Boundary terms in a cluster bound for the spinless t–V model on the square lattice with flux π at n = 1/2

Spinless fermions move on an infinite two-dimensional lattice with sites A and B in each cell. Each cell's bonds, with the far end's cell offset in brackets, are of two types:
  α: A–B, B–A(1,0), with t = 1
  β: A–A(0,1), with t = 1; B–B(0,1), with t = −1
Each site has four bonds.

  H = Σ_bonds [−t T_ij + V q_i q_j],

with T_ij = c†_i c_j + h.c. and q_i = n_i − ½. Here V = 3. There are n = 1/2 fermions per site, or 1 per cell, and e is the ground-state energy per site.

Take the cluster A00 B00 A01 B01 A02 B02 A11, with sites numbered 1 to 7 in that order. Sites are named by position, so B10 is site B of cell (1,0). Which equalities between the means of equivalent operators raise its lower bound on e most, once the weights of H's own terms are optimized?

Bounds are rounded outwards (lower ones down, upper ones up). Gaps and percentages come from the printed numbers.

Averaging a ground state over the lattice's symmetries keeps its energy and gives equivalent terms equal means. All sites are equivalent. Symmetries may change signs of c, so within a type a hopping on a bond of opposite t counts with a minus sign. So if a cluster operator h has the same total coefficient, for each type of term, as one cell of H, then 2e = ⟨h⟩, which is at least the lowest level λ of h over all sectors of particle number. Particle–hole symmetry makes a chemical potential unnecessary. A cluster's means refer to the lowest state of h, or to a mixture if there are several. The cluster has the bonds α 12 34 47 56, β 13 24 35 46. Equal weights give
  h = −0.5(T_12 + T_13 + T_34 + T_35 + T_47 + T_56) + 0.5(T_24 + T_46) + 1.5(q_1 q_2 + q_1 q_3 + q_2 q_4 + q_3 q_4 + q_3 q_5 + q_4 q_6 + q_4 q_7 + q_5 q_6),
and e ≥ −1.9642. The largest sector has 35 states. Some of the means that should agree are (uncertified)
  T_12 0.642, T_34 0.359, T_47 0.389;
  q_1 q_2 −0.213, q_3 q_4 −0.164, q_4 q_7 −0.172;
  T_13 0.429, −T_24 0.351.
The optimized weights round to
  h = −0.37(T_12 + T_56)/2 − 0.67 T_34 − 0.96 T_47 − 0.54(T_13 + T_35)/2 + 1.46(T_24 + T_46)/2 − 1.45(q_1 q_2 + q_5 q_6)/2 + 5.99 q_3 q_4 + 1.46 q_4 q_7 + 1.57(q_1 q_3 + q_3 q_5)/2 + 4.43(q_2 q_4 + q_4 q_6)/2.
With 0, 1, 2, … fermions the lowest levels are about 3.00, −3.46, −3.625, −3.626, −3.626, −3.625, −3.46, 3.00. The proved minimum gives e ≥ −3.6261/2 ≥ −1.8131. A separate certificate, not shown, has less rounded coefficients, and its own minimum over all particle numbers gives −1.8130.

Upper bounds come from trial states. Uncorrelated sites, filled at random, have energy 0. A Hartree–Fock state in a doubled cell (densities that differ by up to 0.90 on equivalent sites) gives e ≤ −1.7185. Separate strips holding 9/10 of the bonds, in matrix-product states of bond dimension 50, give e ≤ −1.4713. A gap is the distance from a lower bound to −1.7185, relative to the energy 1.7185 gained over the uncorrelated sites.

If operators F and G are equivalent in the lattice, a multiple of F − G may be added to h, and the best one forces ⟨F⟩ = ⟨G⟩. The sign changes can also make a mean vanish. Such operators are left out here, although forcing them to zero may gain more than any of these relations. Below, operators are averaged over the permutations generated by (1 5)(2 6). For the five types of operator whose means disagree most, among simple ones on up to three orbitals, imposing just the most violated relation gives
  q_4 T_15 − q_7 T_26, with mean 0.064: e ≥ −1.8071;
  q_1 T_26 − q_2 T_15, with mean 0.041: e ≥ −1.8099;
  q_4 T_26 − q_3 T_15, with mean 0.037: e ≥ −1.8100;
  q_2 q_7 − q_1 q_4, with mean 0.037: e ≥ −1.7721;
  q_2 q_6 − q_1 q_5, with mean 0.032: e ≥ −1.8095.
Each step below makes such trials and keeps the best, reoptimizing all coefficients. An arrow is a translation, and ~ another symmetry.
step | F | G | their sites | ⟨F⟩, ⟨G⟩ before | both after | lower bound | its rise as a share of the starting gap
1 | q_2 q_7 | q_1 q_4 | B00 A11 ~ A00 B01 | 0.199, 0.162 | 0.180 | −1.7721 | 43%
2 | q_1 T_45 | −q_2 T_36 | A00 B01 A02 ~ B00 A01 B02 | −0.002, −0.017 | −0.010 | −1.7686 | 3.7%
3 | q_1 T_36 | −q_2 T_45 | A00 A01 B02 ~ B00 B01 A02 | 0.025, 0.014 | 0.014 | −1.7675 | 1.2%
4 | −q_4 T_27 | q_1 T_23 | B01 B00 A11 ~ A00 B00 A01 | −0.032, −0.040 | −0.034 | −1.7670 | 0.5%
5 | q_2 q_3 | q_2 q_7 | B00 A01 ~ B00 A11 | 0.187, 0.181 | 0.182 | −1.7652 | 1.9%
6 | q_4 T_26 | q_3 T_15 | B01 B00 B02 ~ A01 A00 A02 | −0.030, −0.042 | −0.031 | −1.7649 | 0.3%
7 | q_2 T_15 | q_1 T_26 | B00 A00 A02 ~ A00 B00 B02 | 0.028, 0.020 | 0.018 | −1.7647 | 0.2%
8 | q_2 q_6 | q_1 q_5 | B00 B02 ~ A00 A02 | 0.190, 0.186 | 0.189 | −1.7645 | 0.2%

Optimizing the weights of H's terms imposes 6 relations and gives −1.8130. Whole families add to that:
family | more relations | lower bound | share of that gap closed
+ q_i q_j | 3 | −1.7671 | 49%
+ q_k T_ij | 13 | −1.7954 | 19%
+ the families on up to two orbitals together | 3 | −1.7671 | 49%
+ the families on up to three orbitals together | 16 | −1.7641 | 52%
The single families' largest mismatches at the optimized weights are q_2 q_7 0.199 against q_1 q_4 0.162; q_4 T_15 0.034 against q_7 T_26 −0.030.
The last row took 0.3 s from a warm start, and the eight chosen relations reach 99.2% of its gain over their starting point.

The gap 0.0456 of the best bound splits among the terms of H by the difference of their uncertified means (each T as on the first bond of its type):
term | coefficient per site | mean in the bound | in the best trial state | part of the gap
T_ij on α bonds | −1 | 0.2840 | 0.2149 | 0.0691
q_i q_j on α bonds | 3 | −0.1996 | −0.2148 | −0.0456
T_ij on β bonds | −1 | 0.2823 | 0.2149 | 0.0674
q_i q_j on β bonds | 3 | −0.1997 | −0.2148 | −0.0453

Result: −1.7641 ≤ e ≤ −1.7185, a gap of 2.7%. The lower bound comes from adding the families on up to three orbitals together, by a separate certificate that is not shown.